Random isotopes in a harmonic zigzag chain: the zero-point energy

Atoms of mass 1 on the infinite zigzag chain (short bonds join i to i + 1, and long bonds i to i + 2) have one displacement x each. A site has 2 short bonds and 2 long bonds. A bond costs ½K(x_i − x_j)², with K = 10 (short) and 1 (long). Independently, with probability 1/3, each atom has its mass multiplied by 1/4.
Bound the quantum ground-state energy per atom, e, with ħ = 1.

Bounds and ranges, including those in percent, are rounded outwards (lower ends down, upper ends up). Gaps and other percentages come from the printed bounds.

Let ξ = 1 or 4 be the factor on an atom's inverse mass, so that ξ_k = ⟨ξᵏ⟩ = 2, 6, 22, 86. With D the force-constant matrix in mass-weighted coordinates, e = ½ tr √D per atom. This is 2.1402 to 2.1404 if every ξ = 1, and 4.2804 to 4.2807 if every ξ = 4. It is jointly concave in the ξ's and, as a trace norm, jointly convex in their square roots. By Jensen's inequality, the uniform crystal with ξ = 2 gives e ≤ 3.027, and that with ξ = 16/9 = ⟨√ξ⟩² gives e ≥ 2.853. The latter is also the energy of two pure domains, up to rounding.

At most μ₀ = 1 mode per atom can have ω > 0. The moments μ_k = tr Dᵏ per atom are sums over closed walks on the atoms. Staying has the weight 22/m, and stepping along a bond −K/m. Using one atom j times brings a factor ξ_j:
μ₁ = 22ξ₁ = 44
μ₂ = 484ξ₂ + 202ξ₁² = 3712
μ₃ = 10648ξ₃ + 13332ξ₁ξ₂ − 600ξ₁³ = 389440
μ₄ = 234256ξ₄ + 391072ξ₁ξ₃ + 215538ξ₂² − 11196ξ₁²ξ₂ + 800ξ₁⁴ = 44856648

Now 2e sums ω over the modes, and μ_k sums ω²ᵏ. By Hölder's inequality, e ≤ ½√(μ₀μ₁) ≤ 3.3167 and e ≥ ½√(μ₁³/μ₂) ≥ 2.3952. Polynomials that are nonnegative for ω ≥ 0 and have no odd power beyond ω, summed over the modes, do better:
(ω − 4)²(ω − 11)²(ω² + 30ω + 269) = ω⁶ − 318ω⁴ + 46533ω² − 297000ω + 520784 ≥ 0, so 594000e ≤ 520784μ₀ + 46533μ₁ − 318μ₂ + μ₃, or e ≤ 2.9921.
ω(ω − 6)²(ω − 11)²(355ω³ + 12070ω² + 145099ω + 648516) = 355ω⁸ − 115826ω⁶ + 13498435ω⁴ − 823218660ω² + 2824935696ω ≥ 0, so 5649871392e ≥ 823218660μ₁ − 13498435μ₂ + 115826μ₃ − 355μ₄, or e ≥ 2.7077.

Such polynomials with n double roots need the moments up to μ_2n, and the best roots are Gauss nodes. The moments are exact, from an expansion in the fluctuations of ξ with the listed number of terms.
n | μ_2n/μ_(2n−1) | terms | e ≥ | e ≤ | gap/upper bound | seconds from n − 1 to n
2 | 115 | 174 | 2.7078 | 2.9880 | 9.4% | 0.002
3 | 125 | 760 | 2.7873 | 2.9351 | 5.0% | 0.004
4 | 132 | 2864 | 2.8189 | 2.9043 | 2.9% | 0.007
5 | 136 | 9858 | 2.8362 | 2.8950 | 2.0% | 0.02
6 | 139 | 32646 | 2.8479 | 2.8881 | 1.4% | 0.07
8 | 143 | 329454 | 2.8582 | 2.8816 | 0.81% | 0.8
10 | 145 | 3139514 | 2.8630 | 2.8784 | 0.54% | 9
In all, 2.8630 ≤ e ≤ 2.8784.

The random mixture lies 0.3% to 0.9% above two pure domains, so zero-point motion strictly favours demixing. At other probabilities, with n = 9 or the domains for the lower bound:
probability | μ₁ | μ₂ | e ≥ | e ≤ | excess over domains
0.1 | 28.6 | 1551.38 | 2.3542 (domains) | 2.3683 | at most 0.60%
0.25 | 38.5 | 2917.625 | 2.6791 | 2.6977 | 0.1% to 0.9%
0.5 | 55 | 5376.5 | 3.2210 | 3.2393 | 0.3% to 1.0%
0.75 | 71.5 | 8062.625 | 3.7530 | 3.7689 | 0.1% to 0.7%
0.9 | 81.4 | 9783.38 | 4.0665 | 4.0804 | at most 0.35%